²⁰Ne in the d5/2–s1/2 shell model with a contact force, spin 0

²⁰Ne is modelled as two protons and two neutrons outside an inert ¹⁶O core, in the finite basis of the orbits 0d5/2 and 1s1/2 at ε = 0 and 0.9 MeV. They interact only through the contact force −C b³ δ(r₁ − r₂), for oscillator orbitals of length b, with C = 50 MeV. Bound E, the lowest of the 10 levels with spin I = 0.

Bounds are rounded outwards (lower ones down, upper ones up). Gaps come from the printed numbers.

Diagonal elements of the interaction V, in MeV:
d5/2–d5/2, J = 0…5: −2.50, −1.36, −0.57, −0.76, −0.24, −1.19
d5/2–s1/2, J = 2, 3: −0.40, −0.99 (T = 0) and −0.60, 0 (T = 1)
s1/2–s1/2, J = 0, 1: −2.03, −2.03
Between J = 0 pairs in d5/2, s1/2, V ≈ [−2.50, −0.86; −0.86, −2.03].

Average over all determinants of protons (d5/2)², neutrons (d5/2)². Pair counts times means of the unrounded V, isospin 0 then 1, are (7/3)·(−1.071) + (11/3)·(−0.500) for d5/2–d5/2. With Σε = 0, this centroid, taken without regard to spin, is −4.33.

H is the sum over 6 pairs of V + (ε₁ + ε₂)/3, whose lowest eigenvalues, with their (J, T), are at least −2.979 (0, 1), −1.984 (1, 0), −1.312 (3, 0) and −1.191 (5, 0). So E ≥ 6·(−2.979) ≥ −17.88. By Yang's bound one pair state holds at most 4·14/(2·16) = 7/4 pairs, so filling the multiplets gives E ≥ (21/4)·(−2.979) + (3/4)·(−1.984) ≥ −17.13.

Minimizing ⟨H⟩ over two-body density matrices that obey necessary conditions gives a lower bound. Coupled to good angular momentum, the matrix has 16 entries, with ⟨I²⟩ = 0. D, Q and G require ⟨O†O⟩ ≥ 0 for O = aa, a†a† and a†a, and T1 and T2 require ⟨O†O + OO†⟩ ≥ 0 for a†a†a† and a†a†a, in blocks labelled by the rank and isospin of O. Where a row's optimum clearly violates a block not yet imposed, one is named.
conditions | blocks, largest size | E ≥ | gap | violated eigenvalue | time
D | 8, 2 | −14.52 | 66% | G(1, 0): −0.57 | 9 ms
DQ | 16, 2 | −14.52 | 66% | G(1, 0): −0.57 | 10 ms
DG | 20, 3 | −11.40 | 15% | T2(3/2, 1/2): −0.058 | 20 ms
DQG | 28, 3 | −11.40 | 15% | T2(3/2, 1/2): −0.058 | 20 ms
+T1 | 40, 6 | −11.40 | 15% | T2(3/2, 1/2): −0.058 | 40 ms
+T2 | 55, 18 | −10.67 | 3.4% | – | 90 ms
From above, diagonalization (110 states, 20 ms) gives −10.46. So −10.67 ≤ E ≤ −10.46 MeV, with the lower bound from the +T2 row, whose own certificate isn't printed. Gaps to that upper bound are shares of 6.13 MeV, the trial state's gain below the centroid.

In the trial state, the DQG certificate's squares make up its gap of 0.94 MeV (G 53%, D 47%). Of its 12 G blocks, these matter most. Listed, from unrounded values, are the lowest eigenvalue at the DQ optimum, the MeV lost if the block is dropped, its squares' value in the trial state, and the main transitions in its leading square (where that is well determined).
block | eigenvalue | loss | value | transitions
(2, 0) | −0.34 | 1.1 | 0.22 | 54% d5/2→s1/2, 46% s1/2→d5/2
(5, 0) | −0.19 | 0.27 | 0.16 | 100% d5/2→d5/2
(1, 0) | −0.57 | 0.19 | 0.04 | –
(3, 0) | −0.34 | 0.11 | 0.05 | 97% d5/2→d5/2
(0, 1) | 0.09 | 0.10 | 0.02 | 87% d5/2→d5/2, 13% s1/2→s1/2

The orbits' occupations (uncertified), and the number of pairs in the fullest J = 0 isotriplet:
optimum | d5/2 | s1/2 | pairs
DQ | 2.86 | 1.14 | 4.27
DQG | 2.87 | 1.13 | 2.16
+T1 | 2.87 | 1.13 | 2.16
+T2 | 3.04 | 0.96 | 1.94
diagonalization | 2.85 | 1.15 | 1.94

With ⟨H⟩ ≤ −10.45 (just above the upper bound) added, the last rung proves that the lowest state has, on average, 1.80 to 3.68 nucleons in d5/2 and 0.32 to 2.20 in s1/2. So d5/2 holds at least 0.32 fewer than the 4 of simple filling.